Delsarte–Yudin bounds for 62 particles on the sphere S⁵ with the Hertzian repulsion max(0, 1 − r/1.4)^(5/2)

N = 62 classical particles lie on the unit sphere in ℝ⁶, and r is the chord between two. The energy E sums max(0, 1 − r/1.4)^(5/2) over all 1891 pairs, and E₀ is its minimum. Particles may coincide.

Bounds are rounded outwards (lower ones down, upper ones up). Gaps and the slack on the trial come from the printed bounds, and shares of the slack are rounded so that they add up.

Write max(0, 1 − r/1.4)^(5/2) as f(t), with t = x·y = 1 − r²/2. The zonal polynomials of S⁵ are P₁ = t, P₂ = (6t² − 1)/5, P₃ = (8t³ − 3t)/5, P₄ = (80t⁴ − 48t² + 3)/35, P₅ = (24t⁵ − 20t³ + 3t)/7, … By the addition theorem, each structure factor S_k = 1 + (1/31) Σ_pairs P_k(t) is a sum of squares. For h = Σ c_k P_k,
E = 1922 c₀ − 31 h(1) + Σ_pairs (f − h) + 31 Σ_(k≥1) c_k S_k,
so E₀ ≥ 1922 c₀ − 31 h(1) if h ≤ f and c₁, c₂, … ≥ 0. Numerically f = 0.0193 + 0.0770 P₁ + 0.142 P₂ + 0.159 P₃ + 0.119 P₄ + 0.0677 P₅ + 0.0447 P₆ + 0.0429 P₇ + 0.0373 P₈ + … No coefficient with 1 ≤ k ≤ 20 is below −10⁻⁵.

Linear programs find h, and interval arithmetic proves h ≤ f. The dual optimum (uncertified) gives a particle w partners at each contact point t, and its first negative S_k shows the least degree worth trying next. Up to degree 1 nothing beats h = 0 noticeably.
degree | t (w) with w ≥ 0.01 | f(t) | lower bound | next S_k ≤ −0.002 (k ≤ 14) | seconds
2 | −1 (8.3), 0.139 (52.7) | 0, 0.001 | 1.6 | S₃ = −11 | 0.1
3 | −0.437 (28.2), 0.346 (32.8) | 0, 0.014 | 14.62 | S₄ = −3.1 | 0.1
4 | −1 (1.9), −0.307 (32.5), 0.407 (26.6) | 0, 0, 0.023 | 19.20 | S₅ = −2.2 | 0.08
5 | −0.874 (2.7), −0.346 (26.5), 0.233 (22), 0.546 (9.8) | 0, 0, 0.005, 0.058 | 20.644 | S₈ = −0.17 | 0.09
8 | −0.89 (2.4), −0.355 (26.3), 0.228 (22.4), 0.547 (9.8) | 0, 0, 0.004, 0.058 | 20.645 | – | 0.06

The best of 300 descents has, numerically, 31 kinds of site, with t from −1 to 0.678. Its S_k start 0, 0.00024, 0, 0.0025, 0, 3.1, 0, 1.7. Its verified energy gives 20.645 ≤ E₀ ≤ 20.890. Random positions average 36.46, so the correlation energy (the amount that the upper bound saves) is 15.57. Relative to the correlation energy, the gap is 124% at degree 2, 40% at 3, 11% at 4, 1.6% at 5 and 1.6% at 8.

A short certificate is exactly
h = 0.018135 + 0.07224 P₁ + 0.12919 P₂ + 0.13418 P₃ + 0.08175 P₄ + 0.02325 P₅,
with h ≤ f proved on 27 subintervals. It has h(1) = 0.458745 against f(1) = 1, so E₀ ≥ 20.634. Its slack on the trial is 0.256. From unrounded values, the S_k supply 2.8% of that, including S₄ (2.4%). The table shares out the rest, assigning the trial's pairs to the nearest local minimum of f − h.
t | P₁, P₂, P₃, P₄, P₅ | f | h | pairs | share of slack
−0.874 | −0.874, 0.717, −0.544, 0.372, −0.216 | 0 | −4×10⁻⁷ | 49 | 9.2%
−0.346 | −0.346, −0.056, 0.141, −0.046, −0.047 | 0 | −0.000004 | 910 | 59.1%
0.233 | 0.233, −0.135, −0.12, 0.018, 0.066 | 0.004516 | 0.004510 | 586 | 15.2%
0.546 | 0.546, 0.158, −0.067, −0.12, −0.065 | 0.057639 | 0.057631 | 346 | 13.7%

The same h gives E₀ ≥ 0.0090675N² − 0.2293725N for every N.
N | lower | upper
60 | 18.880 | 19.116
61 | 19.748 | 20.008
62 | 20.634 | 20.890
63 | 21.538 | 21.822
64 | 22.460 | 22.746